Spin-polarized electrons in the n = 3 Landau level at ν = 3/5 with Coulomb repulsion: bounds in the thermodynamic limit

Spin-polarized electrons are restricted to the n = 3 Landau level of the infinite plane, at filling ν = 3/5. In units of the magnetic length ℓ and e²/ℓ, the potential's Fourier transform is 2πf(q)/q with f = 1, the level's form factor is F(q) exp(−q²/4) with F = 1 − (3/2) q² + (3/8) q⁴ − (1/48) q⁶, and a uniform background cancels the q = 0 term. Bound e, the least energy per particle of a translation-invariant state.

Bounds are rounded outwards (lower ones down, upper ones up). Gaps come from the printed numbers.

A full level has the exchange energy −X, with X = ½∫ f F² exp(−q²/2) dq ≈ 0.35984 (rounded up), and uniform Hartree–Fock has e₀ = −νX ≈ −0.2159. Fourier components b_G of the local filling add Σ b_G² U(G)/(2ν), where U is the direct minus the exchange potential. These periodic states (the crystals are triangular), averaged over translations, bound e from above. Each shows its first shells with |b_G| > 0.002, with U at the unrounded G, and r collects the other shells and the rounding.
Stripes of wave number 0.85, G ≈ 0.85, 1.70, 2.55: e₀ + (5/6)·[2·0.303²·(−0.438) + 2·0.094²·(−0.329) + 2·0.062²·(−0.318) + r] ≤ −0.2944, with r ≈ −0.0056.
Hole crystal, G ≈ 1.70, 2.95, 3.41: e₀ + (5/6)·[6·0.193²·(−0.329) + 6·0.048²·(−0.305) + 6·0.018²·(−0.299) + r] ≤ −0.281, with r ≈ −0.0003.
Two-hole bubbles, G ≈ 1.20, 2.09, 2.41: e₀ + (5/6)·[6·0.177²·(−0.346) + 6·0.012²·(−0.352) + 6·0.042²·(−0.329) + r] ≤ −0.283, with r ≈ −0.012.
Three-hole bubbles, G ≈ 0.98, 1.70, 1.97: e₀ + (5/6)·[6·0.174²·(−0.423) + 6·0.019²·(−0.329) + 6·0.047²·(−0.352) + r] ≤ −0.2949, with r ≈ −0.0126.

The pair projector on relative angular momentum m has the Fourier transform 4π L_m(q²) exp(−q²/2), with Laguerre's L_m. A positive-definite interaction costs at least its Hartree energy less its self-energy, which for that projector is ν − (−1)^m per particle. Pairs with even m don't occur, so their energies can be changed freely, and the others can be lowered. So add any pair energies w_m with w_m ≤ 0 for odd m and P(q) = f F² + 2q Σ w_m L_m(q²) ≥ 0 for q ≥ 0. As hole pairs can't be negative, the number of pairs per particle at each odd m is also at least 2(2ν − 1)/ν = 2/3. Then e ≥ −X − (2/5) Σ_even w_m + (14/15) Σ_odd w_m.
With w₀, …, w₈ = −0.0458, 0, −0.0289, 0, −0.0224, −0.006, −0.0406, −0.0058, 0, Σ w_m L_m(x) = −0.1495 + 0.4616 x − 0.9541 x²/2! + 1.1646 x³/3! − 0.8644 x⁴/4! + 0.3714 x⁵/5! − 0.0812 x⁶/6! + 0.0058 x⁷/7!, at x = q². An exact root count shows P ≥ 0, with local minima of 6.8×10⁻⁵ at q ≈ 0.92, 0.00045 at q ≈ 2.21, 0.048 at q ≈ 3.38 and 4.1 at q ≈ 4.61. So e ≥ −0.35984 + (−2/5)·(−0.1377) + (14/15)·(−0.0118) ≥ −0.3158.

The table gives the best such bound, with w_m to six places, as more m are used, so its rows are separate certificates that can beat the more coarsely rounded working above. It also describes the dual optimum (uncertified): the rings where P = 0, which carry all its structure factor, and its pairs per particle in each channel, which would be 6/5 without correlations.
m ≤ | e ≥ | gap | first rings, q | pairs, m = 1, 3, … | time
0 | −0.3599 | 82% | – | – | 30 ms
2 | −0.3599 | 82% | – | – | 0.2 s
4 | −0.3599 | 82% | – | – | 90 ms
6 | −0.3599 | 82% | – | – | 0.1 s
8 | −0.3157 | 26% | 0.92, 2.21, 3.38 | 1.29, 1.07, 0.67, 0.67 | 0.3 s
12 | −0.3152 | 26% | 0.92, 2.29, 3.40 | 1.34, 0.95, 0.67, 0.67 | 0.3 s
20 | −0.3151 | 26% | 0.92, 2.29, 3.40 | 1.35, 0.94, 0.67, 0.67 | 0.8 s
32 | −0.3151 | 26% | 0.92, 2.29, 3.39 | 1.34, 0.95, 0.67, 0.67 | 1 s
So −0.3151 ≤ e ≤ −0.2949, with the lower bound from the row m ≤ 20, whose own certificate isn't printed. Gaps are shares of e₀ − (−0.2949) = 0.079, and include the trial state's error.

Other fillings, with m ≤ 20:
ν | e ≥ | e ≤ | best state tried
1/6 | −0.2389 | −0.2165 | two-electron bubbles
1/4 | −0.2624 | −0.2405 | two-electron bubbles
1/3 | −0.2816 | −0.2566 | three-electron bubbles
2/5 | −0.2928 | −0.2624 | three-electron bubbles
1/2 | −0.3075 | −0.2795 | stripes of wave number 0.85